The low levels of NeH₂¹¹⁺ as a line

Nuclei 1–3, of charges 1, 10, 1, are fixed on the z axis at −2, 0 and 2. An electron in ℝ³, at distances r₁, r₂, r₃ from them, has H = −½Δ − 1/r₁ − 10/r₂ − 1/r₃ in atomic units. Which levels lie below −5.445, and in what order?

Bounds are rounded outwards (lower ones down, upper ones up). Gaps come from the printed bounds.

The point group D∞h makes the sites within {1,3} equivalent. Sectors with axial angular momentum 0, 1, 2 are σ, π, δ, and g or u is the parity; πu, πg and δg are 2-fold. The second level of σg is called 2σg. One s orbital on each of the 3 sites spans 2×σg and σu, and the 9 p orbitals span σg, 2×σu, 2×πu and πg.

Charge 10 alone has shells at −50, −25/2 and −50/9, and the others add −1.00 at its site. First-order perturbation theory within each shell is uncertified, and its states, described in brackets, needn't resemble the true ones. Matched to each sector's levels by rank, it puts 1σg (1s) near −51.00, 1σu (2p) near −13.53, 2σg (2s) near −13.50, 1πu (2p) near −13.49, 3σg (mostly 3d) near −6.776, 2σu (3p) near −6.717, 1πg (3d) near −6.571, 1δg (3d) near −6.473, 2πu (3p) near −6.466 and 4σg (mostly 3s) near −6.450.

By Birman–Schwinger, the levels below −(3.3)²/2 are as many as the eigenvalues above 3.3 of Σ ZᵢPᵢₙ/n, where Zᵢ is site i's charge and Pᵢₙ projects on its shell n of Sturmians (hydrogen orbitals with exponent 3.3) in the inner product of −½Δ + 5.445. Past shell N, replacing 1/n by 0 can only lower that count, and by 1/(N+1) only raise it. The larger count is finite once 12/(N+1) < 3.3, from N = 3 on. Interval arithmetic gives these numbers of levels in each sector, and of states in all:
N | σg | σu | πu | πg | δg | others | states | time
2 | ≥2 | ≥1 | ≥1 | ≥0 | ≥0 | ≥0 | ≥5 | 10 ms
3 | 4–5 | 2–3 | 2 | 1 | 1 | 0 | 14–16 | 30 ms
4 | 4 | 2 | 2 | 1 | 1 | 0 | 14 | 40 ms
Once angular momentum 3 has no level, the centrifugal term empties all higher ones. So exactly 14 states, not counting spin, lie below −5.445.

Moving the exponent from 3.3 until a count changes encloses each level E.
level | N=4 (0.1 s) | N=8 (0.1 s) | N=20 (1.4 s) | functions | last gap/(−E)
1σg | [−54.1, −49.9] | [−52.3, −50.0] | [−51.19, −50.73] | 320 | 0.9%
2σg | [−14.6, −12.6] | [−13.90, −13.31] | [−13.6, −13.4] | 320 | 1%
3σg | [−7.33, −6.28] | [−6.93, −6.67] | [−6.836, −6.803] | 320 | 0.5%
4σg | [−7.00, −5.72] | [−6.60, −6.32] | [−6.490, −6.423] | 320 | 1%
1σu | [−14.6, −12.5] | [−13.78, −13.02] | [−13.546, −13.492] | 310 | 0.4%
2σu | [−7.31, −6.27] | [−6.92, −6.56] | [−6.782, −6.740] | 310 | 0.6%
1πu | [−14.6, −12.5] | [−13.73, −12.99] | [−13.501, −13.447] | 290 | 0.4%
2πu | [−7.04, −5.89] | [−6.65, −6.26] | [−6.488, −6.438] | 290 | 0.8%
1πg | [−7.05, −5.93] | [−6.63, −6.38] | [−6.5756, −6.5693] | 280 | 0.1%
1δg | [−6.98, −5.62] | [−6.54, −6.29] | [−6.4764, −6.4698] | 261 | 0.1%
Of 37 pairs of levels in different sectors, these columns order 20, 24 and 31. N = 20 proves 1σg < (2σg, 1σu, 1πu, not fully ordered) < 3σg < 2σu < 1πg < (4σg, 2πu, 1δg, not fully ordered).

The counts are also what Lehmann's method needs. If (H−λ)(H+5.445) is negative on the span of m independent trial functions of a sector, the top m of its counted levels lie above λ. With Ritz's upper bounds, even-tempered s, p, d and f Gaussians of that symmetry give
1σg in [−51.0017, −50.9999], 2σg in [−13.5024, −13.5003], 3σg in [−6.829, −6.817] and 4σg in [−6.468, −6.453] (105 functions, 3.5 s);
1σu in [−13.5314, −13.5301] and 2σu in [−6.7726, −6.7682] (81 functions, 2.2 s);
1πu in [−13.4862, −13.4849] and 2πu in [−6.482, −6.470] (47 functions, 2.5 s);
1δg in [−6.485, −6.474] (22 functions, 0.7 s).
Taking the better of each pair of bounds, 1σg < 1σu < 2σg < 1πu < 3σg < 2σu < 1πg < (2πu, 1δg, overlapping) < 4σg.

The first excitation, to 1σu, costs between 37.4 and 37.5. Among the pairs of levels in different sectors that the first-order estimate orders, these bounds confirm 36 and reverse none.

With all lengths times 0.5, N = 20 gives 1σg in [−52.07, −51.89], 1σu in [−14.7423, −14.7330], 2σg in [−14.551, −14.465], 1πu in [−14.387, −14.376], 3σg in [−8.133, −8.118], 2σu in [−7.723, −7.709], 1πg in [−7.37842, −7.37774], 2πu in [−7.002, −6.989], 1δg in [−7.07414, −7.07345] and 4σg in [−7.007, −6.955]. These enclosures don't show that any pair changes order.